Ising model on the hcp lattice, with J₁, J₁′, J₄′ and h

The infinite hcp lattice consists of the integer points (x, y, z) with x − y ≡ 0 mod 3 for even z and x − y ≡ 1 mod 3 for odd z, with metric R² = x² + xy + y² + 2z². Each site has a spin σ = ±1, and H = Σ J σᵢσⱼ − Σ h σᵢ, counting each pair once, with couplings labelled by symmetry class.

class | R² | example | pairs per site
1 | 3 | (0,0,0) to (1,1,0), Δz = 0 | 3
1′ | 3 | (0,0,0) to (1,0,1), Δz = ±1 | 3
4′ | 9 | (0,0,0) to (3,0,0), Δz = 0 | 3

Bound the ground-state energy per site, E₀, for (J₁, J₁′, J₄′, h) = (4, 2, 2, 17), (−5, 4, 4, 1), (5, 4, 2, 25), (6, −5, 5, 17), (3, −1, 1, 17), (3, −2, −3, 2), (3, 2, −1, 1), (12, 12, −1, 113) and (−5, 5, 4, 35).

With spatial averages M = ⟨σ⟩ and C = ⟨σᵢσⱼ⟩, the energy per site is E = 3J₁C₁ + 3J₁′C₁′ + 3J₄′C₄′ − hM. An inequality that holds in every state of a small cluster can be averaged over all the cluster's symmetry images. That makes it a linear constraint on these moments in any configuration, periodic or not. Below, a, b, c, … are the values on a cluster's sites, in order, and brackets give the classes of their pairs. Each step adds a constraint that the last optimum violates, and minimizes E again. The steps were picked from a wider search, with the final certificate known.

For (4, 2, 2, 17), E = −17M + 12C₁ + 6C₁′ + 6C₄′. Term by term, E ≥ −41 at the moments (M, C₁, C₁′, C₄′) = (1, −1, −1, −1).
On the pair a (0,0,0), b (1,1,0) [in class 1], L₁ = ⟨(1−a)(1−b)⟩ = 1 − 2M + C₁ ≥ 0. It was −2 at the last optimum; now linear programming gives E ≥ −24 at (0, −1, −1, −1).
On the equilateral triangle a (0,0,0), b (1,1,0), c (1,0,1) [ab in class 1; ac, bc in 1′], ⟨(a+b+c)²⟩ = 3 + 2C₁ + 4C₁′ ≥ 1, as the sum is odd, so L₂ = 1 + C₁ + 2C₁′ ≥ 0. It was −2; now E ≥ −18 at (0, −1, 0, −1).
On (0,0,0), (3,0,0), (0,3,0) [all pairs in class 4′], (a+b+c)² ≥ 1 gives L₃ = 1 + 3C₄′ ≥ 0. It was −2; now E ≥ −14 at (0, −1, 0, −1/3).
On (0,0,0), (1,1,0), (−1,2,0) [all pairs in class 1], (a+b+c)² ≥ 1 gives L₄ = 1 + 3C₁ ≥ 0. It was −2; now E ≥ −41/3 at (1/3, −1/3, −1/3, −1/3).
On the regular tetrahedron a (2,−1,0), b (0,0,0), c (1,1,0), d (1,0,1) [ab, ac, bc in 1; ad, bd, cd in 1′], ⟨(a+b+c+d−1)²⟩ = 5 − 8M + 6C₁ + 6C₁′ ≥ 1, so L₅ = 2 − 4M + 3C₁ + 3C₁′ ≥ 0. It was −4/3; now E ≥ −11 at (1/3, −1/3, 1/9, −1/3).
On the centred triangle a (0,0,0), b (3,0,0), c (1,1,0), d (0,3,0) [ac, bc, cd in 1; ab, ad, bd in 4′], ⟨(a+b+c+d−1)²⟩ = 5 − 8M + 6C₁ + 6C₄′ ≥ 1, so L₆ = 2 − 4M + 3C₁ + 3C₄′ ≥ 0. It was −4/3; now E ≥ −9 at (1, 1, −1/3, −1/3).
On (0,0,0), (3,0,0) [in class 4′], L₇ = ⟨(1−a)(1−b)⟩ = 1 − 2M + C₄′ ≥ 0. It was −4/3; now E ≥ −17/2 at (1/2, 0, 0, 0).
The certificate is E + 17/2 = (3/8)L₁ + 2L₅ + (15/8)L₆ + (3/8)L₇, in which no term is negative. From above, a search of periodic cells suggests σ = −1 only at (0,0,0), (0,2,1), with periods (0,0,2), (2,2,0), (−2,4,0) (8-site cell, D0₁₉ order). Per cell 12 of 24, 12 of 24 and 12 of 24 pairs are antiparallel, which matches the optimum, so E₀ = −17/2.
Relative to the ordering energy (a uniformly random configuration’s energy minus this one’s), 17/2, the gap went 382%, 182%, 112%, 65%, 61%, 29%, 5.9%, 0, and dropping one constraint reopens it to 5.9% (L₁), 35% (L₅), 29% (L₆) or 5.9% (L₇). For general couplings the multipliers are (6J₁ − 18J₁′ − 18J₄′ + 3h)/8 on L₁, J₁′ on L₅, (6J₁ − 2J₁′ + 6J₄′ − h)/8 on L₆ and (6J₁′ + 6J₄′ + 3h − 18J₁)/8 on L₇. Varying h alone, the proof holds for 16 ≤ h ≤ 32. Below 16 the structure is beaten by σ = −1 only where x + y ≡ 0 mod 2 (4-site cell, B19 order), with moments (0, −1/3, −1/3, −1/3).

For (−5, 4, 4, 1), E = −M − 15C₁ + 12C₁′ + 12C₄′. With L₁ to L₇, E ≥ −94/3 at (1/3, 1, −1, −1/3).
On (0,0,0), (3,0,0), (1,1,0) [ac, bc in 1; ab in 4′], (a+b−c)² ≥ 1 gives L₈ = 1 − 2C₁ + C₄′ ≥ 0. It was −4/3; now E ≥ −69/4 at (1/4, 1/3, −2/3, −1/3).
On (0,0,0), (1,0,1) [in class 1′], L₉ = ⟨(1−a)(1−b)⟩ = 1 − 2M + C₁′ ≥ 0. It was −1/6; now E ≥ −103/6 at (1/6, 1/3, −2/3, −1/3).
On the sites of L₆, ⟨(a+b−c+d−1)²⟩ = 5 − 4M − 6C₁ + 6C₄′ ≥ 1, so L₁₀ = 2 − 2M − 3C₁ + 3C₄′ ≥ 0. It was −1/3; now E ≥ −17 at (0, 1/3, −2/3, −1/3).
The certificate is E + 17 = 6L₂ + (1/4)L₃ + (39/4)L₈ + (1/2)L₁₀. Take σ = −1 only where x − y ≡ 0, 3, 7, 10 mod 12 (8-site cell). Per cell 8 of 24, 20 of 24 and 16 of 24 pairs are antiparallel, which matches the optimum, so E₀ = −17.
Relative to the ordering energy, 17, the gap went 84%, 1.5%, 0.98%, 0, and dropping one constraint reopens it to 24% (L₂), 2.9% (L₃), 76% (L₈) or 0.98% (L₁₀). As M = (1/4)L₃ + (3/4)L₈ − (1/2)L₁₀, any configuration within ε of E₀ has −ε ≤ M ≤ ε.

For (5, 4, 2, 25), E = −25M + 15C₁ + 12C₁′ + 6C₄′. With L₁ to L₁₀, E ≥ −38/3 at (1/3, 1/9, −1/3, −1/3).
The certificate is E + 38/3 = (1/6)L₃ + 4L₅ + L₆ + (5/2)L₇. Take σ = −1 only where x − y ≡ 0, 4 mod 9 (6-site cell). Per cell 8 of 18, 12 of 18 and 12 of 18 pairs are antiparallel, which matches the optimum, so E₀ = −38/3.
Relative to the ordering energy, 38/3, dropping one constraint reopens the gap to 32% (L₅) or 11% (L₆). Dropping just L₃ or L₇ costs nothing. The simpler choice of σ = −1 only where x + y ≡ 0 mod 2 (4-site cell, B19 order) has moments (0, −1/3, −1/3, −1/3), so the certificate's nonzero term is L₇ = 2/3, and it lies (5/2)·(2/3) = 5/3 above the lower bound.

For (6, −5, 5, 17), E = −17M + 18C₁ − 15C₁′ + 15C₄′. With L₁ to L₁₀, E ≥ −26 at (0, −1/3, 1, −1/3).
On the sites of L₂, (a+b−c)² ≥ 1 gives L₁₁ = 1 + C₁ − 2C₁′ ≥ 0. It was −4/3; now E ≥ −17 at (1/3, 1/9, 5/9, −1/3).
The certificate is E + 17 = (1/2)L₃ + 4L₆ + (1/2)L₁₀ + (15/2)L₁₁. Take σ = −1 only where x − y ≡ 0, 1 mod 9 (6-site cell). Per cell 8 of 18, 4 of 18 and 12 of 18 pairs are antiparallel, which matches the optimum, so E₀ = −17.
Relative to the ordering energy, 17, the gap went 53%, 0, and dropping one constraint reopens it to 5.9% (L₃), 27% (L₆) or 53% (L₁₁). Dropping just L₁₀ costs nothing. For general couplings the multipliers are (2J₁ + J₁′ + 6J₄′ − 2h)/6 on L₃, (2J₁ + J₁′ + h)/6 on L₆, (h − 4J₁ − 2J₁′)/6 on L₁₀ and −3J₁′/2 on L₁₁. Varying h alone, the proof holds for 14 ≤ h ≤ 37/2. Below 14 the structure is beaten by σ = −1 only where x + y + z ≡ 0 mod 2 (4-site cell), with moments (0, −1/3, 1/3, −1/3).

For (3, −1, 1, 17), E = −17M + 9C₁ − 3C₁′ + 3C₄′. With L₁ to L₁₁, E ≥ −10 at (1/2, 0, 1/2, 0).
On the sites of L₅, ⟨(a+b+c−d−1)²⟩ = 5 − 4M + 6C₁ − 6C₁′ ≥ 1, so L₁₂ = 2 − 2M + 3C₁ − 3C₁′ ≥ 0. It was −1/2; now E ≥ −19/2 at (1/2, 0, 1/3, 0).
The certificate is E + 19/2 = (39/8)L₁ + (3/8)L₆ + (15/8)L₇ + L₁₂. Take σ = −1 only at (0,0,0), (1,0,1), with periods (0,0,2), (2,2,0), (−2,4,0) (8-site cell). Per cell 12 of 24, 8 of 24 and 12 of 24 pairs are antiparallel, which matches the optimum, so E₀ = −19/2.
Relative to the ordering energy, 19/2, the gap went 5.3%, 0, and dropping one constraint reopens it to 14% (L₁), 5.3% (L₆), 5.3% (L₇) or 5.3% (L₁₂). The simpler choice of σ = +1 everywhere has moments (1, 1, 1, 1), so the certificate's nonzero term is L₆ = 4, and it lies (3/8)·4 = 3/2 above the lower bound.

For (3, −2, −3, 2), E = −2M + 9C₁ − 6C₁′ − 9C₄′. With L₁ to L₁₂, E ≥ −14 at (0, −1/3, 1/3, 1).
On a (2,−1,0), b (0,0,0), c (3,0,0), d (1,1,0), e (1,0,1), f (0,2,1) [ab, ac, ad, bd, cd, ef in 1; ae, be, de, df in 1′; bf, ce in a further class 2, with R² = 6; af, cf in a further class 4, with R² = 9; bc in 4′], ⟨(a+2b−c+d−2e−f+1)²⟩ = 13 + 10C₁ − 18C₁′ − 4C₄′ ≥ 1, so L₁₃ = 6 + 5C₁ − 9C₁′ − 2C₄′ ≥ 0. It was −2/3; now E ≥ −124/9 at (1/9, −1/3, 7/27, 1).
On a (0,0,0), b (1,1,0), c (−1,2,0), d (0,3,0), e (1,0,1), f (0,2,1), add these lines, whose means follow the arrows:
  ab + ac + bc + ef → 4C₁
  −(ae + be + bf + cf) − 2df → −6C₁′
  −2ad → −2C₄′
  af − ce → 0, in class 2
Over 2⁶ states the least sum is −4, so L₁₄ = 2 + 2C₁ − 3C₁′ − C₄′ ≥ 0. It was −4/9; now E ≥ −40/3 at (1/3, −1/3, 1/9, 1).
The certificate is E + 40/3 = (4/3)L₄ + L₁₂ + L₁₄ + 8(1 − C₄′). Take σ = −1 only where x ≡ 0 mod 3 (6-site cell). Per cell 12 of 18, 8 of 18 and 0 of 18 pairs are antiparallel, which matches the optimum, so E₀ = −40/3.
Relative to the ordering energy, 40/3, the gap went 5.0%, 3.3%, 0, and dropping one constraint reopens it to 7.1% (L₄) or 3.3% (L₁₄). Dropping just L₁₂ costs nothing. For general couplings the multipliers are (6J₁ + 4J₁′ − h)/6 on L₄, h/2 on L₁₂, (−2J₁′ − h)/2 on L₁₄ and (2J₁′ − 6J₄′ + h)/2 on (1 − C₄′). Varying h alone, the proof holds for 0 ≤ h ≤ 4.

For (3, 2, −1, 1), E = −M + 9C₁ + 6C₁′ − 3C₄′. With L₁ to L₁₄, E ≥ −8 at (0, −1/3, −1/3, 1).
On the sites of L₁₄, add:
  ab + ac + bc + ef → 4C₁
  2df + ae + be + bf + cf → 6C₁′
  −2ad → −2C₄′
  ce − af → 0, in class 2
Over 2⁶ states the least sum is −4, so L₁₅ = 2 + 2C₁ + 3C₁′ − C₄′ ≥ 0. It was −2/3; now E ≥ −41/6 at (1/6, −1/3, −1/9, 1).
On a (0,0,0), b (1,1,0), c (−1,2,0), d (0,3,0), e (1,0,1), f (−1,1,1), g (0,2,1), add:
  −(a + b + c + e + f + g) → −6M
  ab + ac + bc + ef + eg + fg → 6C₁
  3dg + ae + af + be + bg + cf + cg → 9C₁′
  −3ad → −3C₄′
  bf + ce − 2ag → 0, in class 2
Over 2⁷ states the least sum is −6, so L₁₆ = 2 − 2M + 2C₁ + 3C₁′ − C₄′ ≥ 0. It was −1/3; now E ≥ −20/3 at (0, −1/3, −1/9, 1).
The certificate is E + 20/3 = (5/3)L₄ + (3/2)L₁₅ + (1/2)L₁₆ + (1 − C₄′). Take σ = −1 only where 2x + 3z ≡ 0, 1, 5 mod 6 (6-site cell). Per cell 12 of 18, 10 of 18 and 0 of 18 pairs are antiparallel, which matches the optimum, so E₀ = −20/3.
Relative to the ordering energy, 20/3, the gap went 20%, 2.5%, 0, and dropping one constraint reopens it to 28% (L₄), 15% (L₁₅) or 2.5% (L₁₆). As C₁′ = −1/9 − (2/9)L₄ + (1/3)L₁₅ − (1/3)(1 − C₄′), any configuration within ε of E₀ has −1/9 − (1/3)ε ≤ C₁′ ≤ −1/9 + (2/9)ε.

For (12, 12, −1, 113), E = −113M + 36C₁ + 36C₁′ − 3C₄′. With L₁ to L₁₆, E ≥ −119/2 at (1/2, 0, 0, 1).
On the sites of L₁₃, ⟨(a+2b−c+d+2e+f−3)²⟩ = 21 − 36M + 10C₁ + 18C₁′ − 4C₄′ ≥ 1, so L₁₇ = 10 − 18M + 5C₁ + 9C₁′ − 2C₄′ ≥ 0. It was −1; now E ≥ −58 at (1/2, 0, 0, 1/2).
On the sites of L₁₆, add:
  −3(a + b + c + e + f + g) → −18M
  ab + ac + bc + ef + eg + fg → 6C₁
  3dg + ae + af + be + bg + cf + cg → 9C₁′
  −3ad → −3C₄′
  bf + ce − 2ag → 0, in class 2
Over 2⁷ states the least sum is −10, so L₁₈ = 10 − 18M + 6C₁ + 9C₁′ − 3C₄′ ≥ 0. It was −1/2; now E ≥ −115/2 at (1/2, 0, 0, 1/3).
The certificate is E + 115/2 = (183/8)L₁ + (19/8)L₅ + (159/8)L₉ + L₁₈. Take σ = −1 only where y + 2z ≡ 0 mod 4 (8-site cell). Per cell 12 of 24, 12 of 24 and 8 of 24 pairs are antiparallel, which matches the optimum, so E₀ = −115/2.
Relative to the ordering energy, 115/2, the gap went 3.5%, 0.87%, 0, and dropping one constraint reopens it to 11% (L₁), 2.4% (L₅), 5.1% (L₉) or 0.87% (L₁₈). For general couplings the multipliers are (6J₁ − 18J₁′ + 12J₄′ + 3h)/8 on L₁, (6J₁ + 6J₁′ + 12J₄′ − h)/8 on L₅, (6J₁′ + 36J₄′ + 3h − 18J₁)/8 on L₉ and −J₄′ on L₁₈. Varying h alone, the proof holds for 60 ≤ h ≤ 132. Below 60 the structure is beaten by σ = −1 only where x ≡ 0 mod 3 (6-site cell), with moments (1/3, −1/3, 1/9, 1). Above 132 it is beaten by σ = −1 only where 2x + 3z ≡ 1 mod 6 (6-site cell), with moments (2/3, 1/3, 1/3, 1).

For (−5, 5, 4, 35), E = −35M − 15C₁ + 15C₁′ + 12C₄′. With L₁ to L₁₈, E ≥ −167/7 at (1/7, 3/7, −5/7, −1/7).
On a (2,−1,0), b (0,0,0), c (3,0,0), d (−2,1,0), e (1,1,0), f (−1,2,0), g (0,3,0), k (0,2,1), add:
  2b − 2(a + d + e + f + g) − 4k → −12M
  −2(ae + bd + be + df) − 3(ac + fg) − 5(ab + bf) → −24C₁
  4(ek + fk + gk) → 12C₁′
  5(af + bg) + 3(bc + cg) + 2de → 18C₄′
  2(ad + dg) − ag − 3cf → 0, in a further class 6, with R² = 12
Over 2⁸ states the least sum is −22, so L₁₉ = 11 − 6M − 12C₁ + 6C₁′ + 9C₄′ ≥ 0. It was −4/7; now E ≥ −119/5 at (1/5, 7/15, −3/5, −1/15).
The certificate is E + 119/5 = (27/10)L₈ + (72/5)L₉ + (14/5)L₁₀ + (1/10)L₁₉. Take σ = −1 only where 2x − 2y + 5z ≡ 0, 3, 4, 9 mod 10 (10-site cell). Per cell 8 of 30, 24 of 30 and 16 of 30 pairs are antiparallel, which matches the optimum, so E₀ = −119/5.
Relative to the ordering energy, 119/5, the gap went 0.24%, 0, and dropping one constraint reopens it to 5.0% (L₈), 25% (L₉), 7.8% (L₁₀) or 0.24% (L₁₉). The simpler choice of σ = +1 everywhere has moments (1, 1, 1, 1), so the certificate's nonzero term is L₁₉ = 8, and it lies (1/10)·8 = 4/5 above the lower bound.

The searches whose results were kept took 2 s.